Testing the textbook uncertainty estimate for a three-term power-law potential in four dimensions

(a) A particle in four dimensions has H = −∇² + V with V = r² + 4r − 16/r (ħ²/2m = 1). E₀ is its lowest energy. The kinetic energy here is at least 4/⟨r²⟩. Let C be the minimum over s > 0 of F = 4/s² + V(s). Prove or refute the claim E₀ ≥ C.
(b) As in (a), with V = r² + 9r − 16/r.

Bounds, including those on C, are rounded outwards (lower ones down, upper ones up). Gaps and percentages come from the rounded numbers as printed.

(a) The ground state has no node, so work among radial states. Here ∇²ψ = ψ″ + 3ψ′/r, with weight r³.

Jensen's inequality would settle it if V were convex in r², but 4r and −16/r are concave in it. Here F = s² + 4s − 16/s + 4/s², and
  s²(F + 277/20) = s⁴ + 4s³ + 277s²/20 − 16s + 4 = (s² + 2s − 6/5)² + (49/4)(s − 16/35)² ≥ 0
while F(1/2) = 1/4 + 2 − 32 + 16 = −55/4 = −13.75. So C is at most that, and at least −277/20 = −13.85.

The state ψ = e^(−ar) has ⟨rⁿ⁺¹⟩/⟨rⁿ⟩ = (n + 4)/(2a), and kinetic energy a². So ⟨H⟩ = a² + 5/a² + 8/a − 32a/3, which has a minimum near a = 5.50, and a = 5 gives E₀ ≤ 25 + 1/5 + 8/5 − 160/3 = −398/15 < −26.533. That is less than C, so the claim is false.

A valid lower bound. For real W(r), integrating ‖ψ′ + Wψ‖² by parts gives H = A†A + U, with A = d/dr + W and U = V + div W − W², where div W = W′ + 3W/r (it is enough to treat ψ that vanish near r = 0). As A†A ≥ 0, E₀ ≥ inf U, and a number lies under U if the difference can be written with no negative term. With W = br + a, U = (1 − b²)r² + (4 − 2ab)r + 4b − a² + (3a − 16)/r, and inf U is largest near a = 5.33 and b = 0.431. For W = 7r/16 + 16/3,
  div W = 7/4 + 16/r and W² = 49r²/256 + 14r/3 + 256/9
  U = 207r²/256 − 2r/3 − 961/36
  U + 161/6 = 207r²/256 − 2r/3 + 5/36 = (4/5)(r − 5/12)² + 11r²/1280 ≥ 0
so E₀ ≥ −161/6 > −26.834.

So −26.834 ≤ E₀ ≤ −26.533, a gap of 1.0% of the kinetic energy (30.2). Numerically (uncertified) E₀ ≈ −26.8043. On the same scale the lower bound misses it by 0.098%, and the upper by 0.90%. C ≈ −13.8342 lies above the numerical E₀ by 43% of that scale.

(b) Jensen's inequality would settle it if V were convex in r², but 9r and −16/r are concave in it. Here F = s² + 9s − 16/s + 4/s², and
  s²(F + 35/3) = s⁴ + 9s³ + 35s²/3 − 16s + 4 = (s − 1/2)²(s² + 10s + 1) + (245/12)(s − 3/7)² ≥ 0
while F(1/2) = 1/4 + 9/2 − 32 + 16 = −45/4 = −11.25. So C is at most that, and at least −35/3 > −11.667.

The state ψ = e^(−ar) has ⟨rⁿ⁺¹⟩/⟨rⁿ⟩ = (n + 4)/(2a), and kinetic energy a². So ⟨H⟩ = a² + 5/a² + 18/a − 32a/3, which has a minimum near a = 5.64, and a = 6 gives E₀ ≤ 36 + 5/36 + 3 − 64 = −895/36 < −24.861. That is less than C, so the claim is false.

A valid lower bound. With W = br + a, U = (1 − b²)r² + (9 − 2ab)r + 4b − a² + (3a − 16)/r, and inf U is largest near a = 5.33 and b = 0.861. For W = 43r/50 + 16/3,
  div W = 86/25 + 16/r and W² = 1849r²/2500 + 688r/75 + 256/9
  U = 651r²/2500 − 13r/75 − 5626/225
  U + 751/30 = 651r²/2500 − 13r/75 + 13/450 = (13/50)(r − 1/3)² + r²/2500 ≥ 0
so E₀ ≥ −751/30 > −25.034.

So −25.034 ≤ E₀ ≤ −24.861, a gap of 0.54% of the kinetic energy (31.8). Numerically (uncertified) E₀ ≈ −25.0257. On the same scale the lower bound misses it by 0.026%, and the upper by 0.52%. C ≈ −11.5526 lies above the numerical E₀ by 42% of that scale.